Magnetization steps of spins 1/2 on a 16-site fragment of the triangular lattice

All 16 sites have spin s = 1/2. H = Σ J Sᵢ·Sⱼ over 24 bonds:
J = 1 on 1–2, 1–3, 2–3, 3–5, 3–6, 4–5, 4–8, 5–6, 5–8, 6–7, 6–9, 7–9, 8–10, 8–11, 9–12, 9–13, 10–11, 11–12, 11–14, 12–13, 12–14, 14–15, 14–16, 15–16
Bound the lowest energy E(S) of each total spin. With M the total Sᶻ, which M are provably the ground state's in H − hM?

Bounds on E(S) are rounded outwards (lower ones down, upper ones up). Gaps, steps and percentages come from the printed numbers.

The polarized state has E(8) = 24×0.25 = 6. A magnon Σ uᵢS⁻ᵢ lowers this by ε if εuᵢ = Σⱼ J sⱼ(uᵢ − uⱼ). Here Σⱼ J sⱼ is 1 on {1,2,4,7,10,13,15,16} and 2 on {3,5,6,8,9,11,12,14}, which leads to ε(ε − 3/2)⁴(ε − 3)(ε² − (5/2)ε + 3/4)(ε² − (7/2)ε + 9/4)(ε³ − (7/2)ε² + (9/4)ε − 1/4)(ε³ − (11/2)ε² + (33/4)ε − 2) = 0. The largest ε is 3. Magnons are bosons whose hard cores and SᶻSᶻ repulsion (J > 0) only raise the energy, so E(8 − k) ≥ 6 − 3k, and ε is the saturation field. A mode with this ε has u = 1 on {5,9,11} and −1 on {6,8,12}, and 0 elsewhere.

For S = 4, split H − 1.2M into solvable pieces, whose minima add up to a lower bound. S(A) sums the spins on the sites A, and a ⊗ b → c gives the sizes of two spins and of their sum. M′ is a piece's own M:
  0.6 S₄·S₅ − 0.6M′ is least at 1/2 ⊗ 1/2 → 0: 0.6×(−0.75) − 0.6×0 = −0.45; likewise S₆·S₇, S₁₀·S₁₁ and S₁₂·S₁₃
  0.6 S₈·S(4,5,10,11) is least at 1/2 ⊗ 2 → 3/2: 0.6×(−1.5) = −0.9; likewise S₉·S(6,7,12,13)
  0.5 S(1,2,3)² − 1.2M′ is least at spin 1/2: 0.5×0.75 − 1.2×(1/2) = −0.225; likewise S(14,15,16)²
  0.5 S(3,5,6)² is least at spin 1/2: 0.5×0.75 = 0.375; likewise S(11,12,14)²
  0.2 S(4,5,8)² − 0.6M′ is least at spin 1/2: 0.2×0.75 − 0.6×(1/2) = −0.15; likewise S(6,7,9)², S(8,10,11)² and S(9,12,13)²
Bonds in several pieces get their full J: 0.6 + 0.4 = 1 on 4–5, 4–8, 5–8 (and bonds equivalent by symmetry). The pieces' fields total 1.2 on 1, 2, 3, 14, 15, 16; 2×0.6 = 1.2 on 4…13. Subtract the squares' s(s+1) terms, 6.3. The sum is −4×0.45 − 2×0.9 − 2×0.225 + 2×0.375 − 4×0.15 − 6.3 = −10.2, so at M = S, E(S) ≥ −10.2 + 1.2S.

A moment bound minimizes ⟨H⟩ requiring only ⟨O†O⟩ ≥ 0 for spin polynomials O of a given degree (at degree 3, scalars and vectors on connected sites), and that S² acts as S(S+1) in the moments used. From degree 2 it also uses two facts about a sector's lowest state: ⟨[H, Sᵢ·Sⱼ×Sₖ]⟩ = 0, and ⟨[O, [H, O]]⟩ ≥ 0 for O = Σ c Sᵢ·Sⱼ. At S = 4 the sizes are 30 (<0.1 s), 913 (2 s) and 2082 (7 s) moments. Certified bounds on E(S), with the pieces retuned for each S:
S | multiplets | magnons ≥ | pieces ≥ | degree 1 ≥ | degree 2 ≥ | degree 3 ≥ | trial ≤
7 | 15 | 3.000 | 3.000 | −4.760 | 2.960 | 2.999 | 3.000
6 | 104 | 0.000 | 0.000 | −6.663 | 0.103 | 0.239 | 0.261
5 | 440 | −3.000 | −3.000 | −7.653 | −2.261 | −2.152 | −2.110
4 | 1260 | −6.000 | −5.380 | −8.311 | −4.140 | −4.073 | −4.056
3 | 2548 | −9.000 | −6.000 | −8.737 | −5.137 | −4.945 | −4.848
2 | 3640 | −12.000 | −6.000 | −8.957 | −5.718 | −5.519 | −5.413
1 | 3432 | −15.000 | −6.000 | −9.001 | −5.949 | −5.838 | −5.756
0 | 1430 | −18.000 | −6.000 | −9.001 | −6.001 | −6.001 | −5.999

Relative to the spectrum's width, about 6 + 5.999 = 11.999, the worst gaps to the trial energies are 100% for magnons (at S = 0), 11% for pieces (at S = 4), 65% for degree 1 (at S = 7), 2.5% for degree 2 (at S = 2) and 0.88% for degree 3 (at S = 2).

M = S is lowest wherever its trial energy − hS is below the lower bound − hS′ of every other spin S′. That proves these steps below saturation:
  M = 0 between h = 0 and −5.838 + 5.999 = 0.161
  M = 2 between h = −5.413 + 5.838 = 0.425 and −4.945 + 5.413 = 0.468
  M = 3 between h = −4.848 + 5.519 = 0.671 and −4.073 + 4.848 = 0.775
  M = 4 between h = −4.056 + 4.945 = 0.889 and −2.152 + 4.056 = 1.904
  M = 5 between h = −2.11 + 4.073 = 1.963 and 0.239 + 2.11 = 2.349
  M = 6 between h = 0.261 + 2.152 = 2.413 and 3 − 0.261 = 2.739
  M = 7 between h = 3 − 0.239 = 2.761 and 6 − 3 = 3
The widest of these, at 1/2 of the full M, spans 34% of the saturation field. The table leaves M = 1 undecided.